Is there a gap in a dipole-conserving chain of thin-torus type?

Each site of an infinite chain has the states |0⟩, |1⟩, and H = Σhᵢ, where hᵢ acts on 4 consecutive sites as P₁ + (1/4)P₂, with orthogonal projectors on
P₁: 3|0110⟩ − |1001⟩
P₂: the span of |0111⟩, |1110⟩, |1111⟩
Bound Δ, the infimum of the positive spectrum over all finite defects and domain walls between zero-energy states.

All bounds are rounded outwards (lower ones down, upper ones up). The percentage width comes from the printed bounds, as does the percentage after “at least”, which is rounded down.

The moves conserve the count N(1). Up to period 3, the repeating patterns on which no term acts are 0 and 01.

Upper bounds. H maps a finite defect in such patterns only to other shapes and positions of it, and any positive level among these is at least Δ (z is the Bloch phase per step, tried at ±1). A search of hundreds of defects for low levels gave these examples:
- …000 11 000… and …000 1001 000… form a closed class, which stays in place. On it 10H = [[9,−3], [−3,1]]. Here there is 1 zero mode, and the next level is 1.
- …000 111 000… cannot move. On it H = 1/2.
- …0101 10 0101… only hops, in steps of 2. On it 10H = 10 − 3z − 3z⁻¹. At z = 1 this is 2/5.

On 5 sites, h₁+h₂ splits the strings on which it acts into connected classes:
00110 01001 (and 3 more with this spectrum): [[9,−3], [−3,1]]/10, eigenvalues 0, 1
00111 (and 3 more with this spectrum): 1/4
01110 (and 3 more with this spectrum): 1/2

On 7 sites, h₁+h₂+h₃+h₄ has these classes:
0000110 0001001 (and 5 more with this spectrum): [[9,−3], [−3,1]]/10, eigenvalues 0, 1
0000111 (and 7 more with this spectrum): 1/4
0001110 (and 16 more with this spectrum): 1/2
0010110 0011001 0100101 (and 7 more with this spectrum): [[9,−3,0], [−3,10,−3], [0,−3,1]]/10, eigenvalues 0, 7/10, 13/10
0011011 0100111 (and 3 more with this spectrum): [[18,−6], [−6,7]]/20, characteristic polynomial 40x² − 50x + 9, eigenvalues (25 − √265)/40, (25 + √265)/40
0011110 (and 7 more with this spectrum): 3/4
0110001 1000110 1001001: [[9,0,−3], [0,9,−3], [−3,−3,2]]/10, eigenvalues 0, 9/10, 11/10
0110110 0111001 1001110: [[18,−3,−3], [−3,6,0], [−3,0,6]]/10, characteristic polynomial (5x − 3)(10x² − 24x + 9), eigenvalues (12 − 3√6)/10, 3/5, (12 + 3√6)/10
0110111 1001111 (and 1 more with this spectrum): [[23,−6], [−6,12]]/20, characteristic polynomial 20x² − 35x + 12, eigenvalues (35 − √265)/40, (35 + √265)/40
0111110 (and 3 more with this spectrum): 1

A short certificate, checked exactly, is M = 0.2{h₁,h₂} + 0.5{h₂,h₃} + 0.3{h₃,h₄} + 0.5{h₁,h₃} + 0.5{h₂,h₄} + {h₁,h₄} + ΣᵢΣ_P aᵢ(P) g(P) Pᵢ ≥ 0, where h = Σg(P) P:
projector | g | a₁, a₂, a₃, a₄ | g − Σa
P₁ | 1 | 0.15, 0.2, 0.16, 0.12 | 0.37
P₂ | 1/4 | 0.05, −0.1, −0.11, 0.04 | 0.37
The anticommutators have total weight 1 at each distance up to 3, as in H², and farther terms commute and have products ≥ 0. So the translates of M add up to at most H² − 0.37H, and Δ ≥ 0.37. On the tightest classes of connected states on which a term acts, M is
0000110 0001001: [[27,−9], [−9,3]]/250, eigenvalues 0, 3/25
0000111 (and 7 more with this spectrum): 1/100
0001110 (and 5 more with this spectrum): 1/50
0010110 0011001 0100101 (and 3 more with this spectrum): [[108,−171,45], [−171,282,−75], [45,−75,20]]/1000, eigenvalues 0, 0.00336, 0.407
0011011 0100111 (and 1 more with this spectrum): [[72,−39], [−39,22]]/400, eigenvalues 0.00169, 0.233
0011110 (and 3 more with this spectrum): 3/25
0101100 0110010 1001010 (and 3 more with this spectrum): [[144,−183,45], [−183,241,−60], [45,−60,15]]/1000, eigenvalues 0, 0.00344, 0.397
0110001 1000110 1001001: [[135,90,−75], [90,108,−66], [−75,−66,47]]/1000, characteristic polynomial x(12500x² − 3625x + 99), eigenvalues 0, 0.0305, 0.259
0110110 0111001 1001110: [[3726,−837,−855], [−837,199,180], [−855,180,220]]/2000, eigenvalues 0.00170, 0.0154, 2.06
0110111 1001111: [[238,−93], [−93,44]]/400, eigenvalues 0.0165, 0.688
0111000 (and 9 more with this spectrum): 1/80
0111100 (and 3 more with this spectrum): 11/100
1101100 1110010 (and 1 more with this spectrum): [[288,−171], [−171,107]]/2000, eigenvalues 0.00201, 0.195
1110110 1111001: [[1141,−447], [−447,199]]/2000, characteristic polynomial 16000x² − 10720x + 109, eigenvalues 0.0103, 0.660

Lower bounds. Let εₘ be the least nonzero level of m consecutive terms with open ends. Terms more than 3 apart commute, so their products are ≥ 0, and ‖h‖ ≤ 1. Squaring the block and adding its translates, as Knabe did, then gives Δ ≥ (mεₘ − 3²)/(m − 3), which no length below makes positive. More flexibly, a semidefinite program makes Σᵢⱼhᵢhⱼ/(m − |i − j|) − γΣhᵢ/m + Y⊗1 − 1⊗Y ≥ 0 on the block, where Y acts on the excited states of m − 1 terms, within each class of strings that they connect. Over all translates Y cancels and only distant products are missing, so H² ≥ γH and Δ ≥ γ.
m | largest matrix | εₘ ≥ | in the class of | unknowns in Y | γ | seconds
4 | 3 | 0.2180 | 0011011 | 36 | 0.399999 | 0.2
5 | 6 | 0.2128 | 01101011 | – | not run | 0.04
6 | 6 | 0.2128 | 001101011 | – | not run | 0.09
7 | 10 | 0.2118 | 0110101011 | – | not run | 0.2
8 | 10 | 0.2118 | 00110101011 | – | not run | 0.3
9 | 20 | 0.2115 | 011010101011 | – | not run | 0.5

What mattered at m = 4. Each version of that inequality is limited by a worst block state (uncertified), whose products at distance 0, 1, … add up to about the best γ, in units of its energy. With Y = 0 it has 44, 6, 6, 44% of its energy on successive terms (averaged over degenerate states), whereas Y forces equal shares.
version | % of its energy in the leading parts of h | products by distance | γ
Y = 0 | P₂: 88, P₁: 12 | 0.338, ≈0, −0.204, ≈0 | 0.134
full | P₁: 100 | 1.000, ≈0, −0.600, ≈0 | 0.399999

So 0.399999 ≤ Δ ≤ 2/5, a width of under 0.001% of the upper bound. The level ε₉ ≤ 0.2116, with 46.5, ≈0, 2.9, ≈0, 1.2, ≈0, 2.9, ≈0, 46.5% of its energy on successive terms (averaged over its degenerate states), lies at least 47% below Δ: the ends put it inside the bulk gap.